Effective mass along ∇x from the ground state's density, in a square lattice with plane group p4gm

In the infinite continuum, H = −∇² + (∇²√ρ)/√ρ has ground state √ρ, where

ρ = 1 + 0.1 C₁ − 0.5 C₂ + 0.2 C₃
C₁ = sin 2x sin y − sin x sin 2y
C₂ = cos 2x cos 2y
C₃ = cos 3x cos y + cos x cos 3y

For small k along ∇x the lowest band is φ|k|². Bound φ = m/m*, which is also a mean-field condensate's superfluid fraction at this density.

Bounds are rounded outwards (lower ones down, upper ones up). Percentages come from the printed numbers.

For periodic u, the state √ρ exp(iκ(x + u)) has energy κ²J, where J = ⟨ρ|∇(x + u)|²⟩ is a mean over the cell. The best u is exact to order κ², so φ = min J. Subdividing the cell proves 0.09 ≤ ρ ≤ 1.56, so φ ≥ 0.09. By Cauchy–Schwarz, any conserved current also gives a lower bound. A uniform one gives φ ≥ 1/⟨1/ρ⟩ ≥ 0.86, and straight streamlines (Leggett) the mean of each line's harmonic mean, φ ≥ 0.87. At fixed x, ρ averages to 1, so no u(x) improves on φ ≤ 1.

Any u has a residual r = ∇·ρ∇(x + u), and correcting it would lower J by exactly ⟨r (−∇·ρ∇)⁻¹ r⟩. Replacing ρ there by its extremes puts the minimum between J − R/0.09 and J − R/1.56, where R = ⟨r (−∇²)⁻¹ r⟩. These 30 waves are needed, with −∇²f = tf:

wave | t | mean square
f₁ = cos 2x sin y | 5 | 1/4
f₂ = cos x sin 2y | 5 | 1/4
f₃ = sin 2x cos 2y | 8 | 1/4
f₄ = sin 3x cos y | 10 | 1/4
f₅ = sin x cos 3y | 10 | 1/4
f₆ = sin y | 1 | 1/2
f₇ = sin x cos y | 2 | 1/4
f₈ = sin 2x | 4 | 1/2
f₉ = sin 3y | 9 | 1/2
f₁₀ = cos 3x sin 2y | 13 | 1/4
f₁₁ = cos 2x sin 3y | 13 | 1/4
f₁₂ = sin 4x | 16 | 1/2
f₁₃ = cos 4x sin y | 17 | 1/4
f₁₄ = cos x sin 4y | 17 | 1/4
f₁₅ = sin 3x cos 3y | 18 | 1/4
f₁₆ = sin 4x cos 2y | 20 | 1/4
f₁₇ = sin 2x cos 4y | 20 | 1/4
f₁₈ = cos 4x sin 3y | 25 | 1/4
f₁₉ = cos 3x sin 4y | 25 | 1/4
f₂₀ = sin 5y | 25 | 1/2
f₂₁ = sin 5x cos y | 26 | 1/4
f₂₂ = sin x cos 5y | 26 | 1/4
f₂₃ = cos 5x sin 2y | 29 | 1/4
f₂₄ = cos 2x sin 5y | 29 | 1/4
f₂₅ = sin 4x cos 4y | 32 | 1/4
f₂₆ = sin 5x cos 3y | 34 | 1/4
f₂₇ = sin 3x cos 5y | 34 | 1/4
f₂₈ = sin 6x | 36 | 1/2
f₂₉ = sin 6x cos 2y | 40 | 1/4
f₃₀ = sin 2x cos 6y | 40 | 1/4

∇x·∇C₁ = 2 f₁ − f₂, ∇x·∇C₂ = −2 f₃ and ∇x·∇C₃ = −3 f₄ − f₅. So u = 0 has r = 0.2 f₁ − 0.1 f₂ + f₃ − 0.6 f₄ − 0.2 f₅ and R = 0.2²×(1/4)/5 + 0.1²×(1/4)/5 + 1²×(1/4)/8 + 0.6²×(1/4)/10 + 0.2²×(1/4)/10 ≈ 0.04375, giving 0.513 ≤ φ ≤ 0.972, which gains nothing from below. Next vary u in f₁, f₃, f₄ and f₅.

−∇·(C₁∇f₁) = −(5/4) f₄ − (5/4) f₅ + (1/4) f₇ + 2 f₁₂ + (9/4) f₁₅ − (5/2) f₁₆
−∇·(C₂∇f₁) = (1/4) f₆ + (3/4) f₉ − (7/4) f₁₃ + (11/4) f₁₈
−∇·(C₃∇f₁) = −f₁₀ + (3/2) f₁₄ + (5/2) f₁₉ + 3 f₂₃
−∇·(C₁∇f₃) = −(1/2) f₆ + (3/2) f₉ + (5/2) f₁₃ − (5/2) f₁₄ − (7/2) f₁₈ + (7/2) f₁₉
−∇·(C₂∇f₃) = 2 f₁₂ + 4 f₂₅
−∇·(C₃∇f₃) = f₄ − f₅ + 3 f₂₁ + 3 f₂₂ + 4 f₂₆ + 4 f₂₇
−∇·(C₁∇f₄) = −(5/4) f₁ + (5/4) f₂ − (9/4) f₁₁ + (11/4) f₁₃ + (15/4) f₁₈ − (17/4) f₂₃
−∇·(C₂∇f₄) = (3/2) f₅ + (1/2) f₇ + (7/2) f₂₁ + (9/2) f₂₆
−∇·(C₃∇f₄) = f₃ + (5/2) f₁₆ + (5/2) f₁₇ + 4 f₂₅ + (9/2) f₂₈ + 5 f₂₉
−∇·(C₁∇f₅) = −(5/4) f₁ − (5/4) f₂ + (3/4) f₆ + (9/4) f₁₀ + (11/4) f₁₄ − (15/4) f₁₉ − (15/4) f₂₀ + (17/4) f₂₄
−∇·(C₂∇f₅) = (3/2) f₄ − (1/2) f₇ − (7/2) f₂₂ + (9/2) f₂₇
−∇·(C₃∇f₅) = −f₃ + (1/2) f₈ + (5/2) f₁₆ − (5/2) f₁₇ + 4 f₂₅ + 5 f₃₀

With coefficients c₁, c₃, c₄ and c₅, J = 1 − 0.1 c₁ − 0.5 c₃ + 0.3 c₄ + 0.1 c₅ + 1.25 c₁² − 0.0625 c₁c₄ − 0.0625 c₁c₅ + 2 c₃² + 0.1 c₃c₄ − 0.1 c₃c₅ + 2.5 c₄² − 0.375 c₄c₅ + 2.5 c₅². Near its minimum, u = 0.04 f₁ + 0.13 f₃ − 0.06 f₄ − 0.02 f₅ has J ≈ 0.9560 and
r = −0.01 f₁ − 0.095 f₂ − 0.032 f₃ − 0.036 f₄ − 0.014 f₅ + 0.013 f₆ − 0.011 f₇ + 0.002 f₈ − 0.0045 f₉ + 0.0125 f₁₀ − 0.0135 f₁₁ + 0.122 f₁₂ − 0.051 f₁₃ + 0.026 f₁₄ − 0.009 f₁₅ + 0.05 f₁₆ + 0.02 f₁₇ + 0.123 f₁₈ − 0.073 f₁₉ − 0.0075 f₂₀ − 0.183 f₂₁ − 0.043 f₂₂ − 0.0495 f₂₃ + 0.0085 f₂₄ + 0.324 f₂₅ − 0.239 f₂₆ − 0.149 f₂₇ + 0.054 f₂₈ + 0.06 f₂₉ + 0.02 f₃₀.
Then R ≈ 0.00322 (its largest parts being 25% from f₂₅, 14% from f₁₂ and 14% from f₂), so 0.920 ≤ φ ≤ 0.954. The best u has the symmetry of ∇x·∇ρ, and all such waves up to a cutoff give:

symmetrized waves in u | J ≤ | φ ≥ | φ ≤ | width/(1 − φ) | time
9 with t ≤ 10 | 0.956 | 0.925 | 0.954 | 60% | 0.8 ms
20 with t ≤ 25 | 0.955 | 0.931 | 0.954 | 47% | 0.7 ms
44 with t ≤ 53 | 0.9519 | 0.9487 | 0.9517 | 6.2% | 40 ms
100 with t ≤ 125 | 0.95143 | 0.95105 | 0.95141 | 0.74% | 5 ms
221 with t ≤ 281 | 0.951358 | 0.951333 | 0.951356 | 0.047% | 20 ms
417 with t ≤ 530 | 0.9513524 | 0.9513511 | 0.9513523 | 0.0025% | 66 ms

So 1.0511353 ≤ m*/m ≤ 1.0511367. Second order in ρ − 1 gives 1 − 0.04375, which is provably too high, by about 10% of 1 − φ.

Changing the modulation gives:

ρ | second order | certified φ
1 + 0.05 C₁ − 0.25 C₂ + 0.1 C₃ | 0.9891 | [0.9887, 0.9888]
1 − 0.05 C₁ + 0.25 C₂ − 0.1 C₃ | 0.9891 | [0.9889, 0.9890]
1 − 0.5 C₂ + 0.2 C₃ | 0.9588 | [0.9540, 0.9541]
1 + 0.1 C₁ + 0.2 C₃ | 0.9875 | [0.9875, 0.9876]
1 + 0.1 C₁ − 0.5 C₂ | 0.9663 | [0.9649, 0.9650]